Completing the square for HeH₅⁶⁺ as a pentagonal pyramid

Nuclei 1–5 (charge 1) are at height z = 0, 1.275 from the z axis, at azimuths 0°, 72°, …, 288°; nucleus 6 (charge 2) is at (0,0,1.2). They are held fixed. An electron in ℝ³, at distances r₁, …, r₆ from them, has H = −½Δ − 1/r₁ − … − 1/r₅ − 2/r₆ in atomic units. We bound its ground energy E from below by an inequality that holds point by point.

Bounds are rounded outwards (lower ones down, upper ones up). Gaps, and the percentages of them closed, come from the printed numbers.

For any real vector field F, ‖∇ψ + Fψ‖² ≥ 0 shows that E is at least the infimum of W = V + ½div F − ½|F|², V being H's potential. With unit vectors uᵢ pointing away from the nuclei, div uᵢ = 2/rᵢ. So F = u₁ + u₂ + u₃ + u₄ + u₅ + 2u₆ cancels V exactly, but reaches |F| = 7 far away and proves only E ≥ −24.5.

The point group C₅v makes the sites within {1–5} equivalent. The distances are
site | to 1 | to 2 | to 3 | to 4 | to 5 | to 6
1 | 0 | 1.50 | 2.43 | 2.43 | 1.50 | 1.75
6 | 1.75 | 1.75 | 1.75 | 1.75 | 1.75 | 0

Keep those cusps but let F = Σ fᵢuᵢ weaken with tᵢ = rᵢ/(rᵢ + 1.5). Then V + ½div F = Σ [(fᵢ − Zᵢ)/rᵢ + ½uᵢ·∇fᵢ], Zᵢ being the charges. Tuning the coefficients, and then searching among round ones nearby, gives
f₁ = 1 − 2.2t₁ − 5.4t₁² + 4.7t₁(t₂+t₅) − 1.6t₁(t₃+t₄) + 0.8t₁t₆,
f₆ = 2 − 2.4t₆ − 4.4t₆² + 1.2t₆(t₁+t₂+t₃+t₄+t₅),
and the others by symmetry. Far away every t is 1, so Σ fᵢ = 5×0.4 + 1.2 = 3.2 and W = −5.12. At some nearer points, in floating point, with W from the two rounded columns before it:
point | all tᵢ | all fᵢ | V + ½div F | ½F² | W
centroid | 0.46 0.46 0.46 0.46 0.46 0.40 | 0.30 0.30 0.30 0.30 0.30 1.45 | −4.410 | 0.735 | −5.145
midway 1–2 | 0.33 0.33 0.56 0.61 0.56 0.51 | 0.58 0.58 0.004 0.45 0.004 1.08 | −4.116 | 1.002 | −5.118
midway 1–6 | 0.37 0.48 0.56 0.56 0.48 0.37 | 0.56 0.15 0.21 0.21 0.15 1.60 | −4.118 | 0.794 | −4.912
midway 1–3 | 0.45 0.37 0.45 0.52 0.52 0.46 | 0.28 0.52 0.28 0.27 0.27 1.24 | −4.340 | 0.760 | −5.100
1.5 beyond 1, seen from the centroid | 0.50 0.64 0.72 0.72 0.64 0.67 | 0.67 0.004 0.29 0.29 0.004 0.99 | −1.719 | 2.432 | −4.151
At a nucleus W stays finite, but can depend on the direction of approach: −4.20 ± 0.70 at 1 and −4.45 ± 0.17 at 6. The lowest value that a search finds is −5.227, at the distances 1.7, 2.1, 2.3, 2.1, 1.7, 0.56 from the nuclei. Points prove nothing between them, so interval arithmetic covers space, up to symmetry, with about 40000 boxes, and proves W ≥ −5.23 in all of them and beyond. Hence E ≥ −5.23.

W is concave in the coefficients, so tuning them is a convex problem. The proved floors below come from unrounded coefficients, tuned with a penalty on their size and a margin far away to spare boxes; the last column is the optimum without those, on sample points and uncertified. If ten million boxes give no proof, the penalty is raised, and the table counts only the last try. Gaps are measured from the top of −5.0268 ≤ E ≤ −5.0191, which 18 Sturmian shells give in 5.9 s.
terms in fᵢ | coefficients | E ≥ | gap/(−E) | boxes | time | optimum
tᵢ | 2 | −7.21 | 44% | 2000 | 0.5 s | −7.15
up to tᵢ² | 4 | −6.95 | 38% | 2000 | 0.4 s | −6.88
up to tᵢ⁴ | 8 | −5.56 | 11% | 20000 | 0.5 s | −5.54
up to tᵢ², tᵢtⱼ | 8 | −5.2 | 3.6% | 60000 | 1.0 s | −5.18
up to tᵢ³, tᵢtⱼ | 10 | −5.103 | 1.7% | 300000 | 2.3 s | −5.102
up to tᵢ⁴, tᵢtⱼ, tᵢ²tⱼ, tᵢtⱼ² | 20 | −5.046 | 0.54% | 2000000 | 10 s | −5.045

From the optimum −6.88, two more powers of tᵢ close 72% of the gap, and the products tᵢtⱼ instead close 91%. Leaving out one product and its symmetric partners lowers the optimum −5.18 to −5.59 for t₁t₆ (1.75 apart), −5.25 for t₁t₂ (1.50 apart) and −5.24 for t₁t₃ (2.43 apart).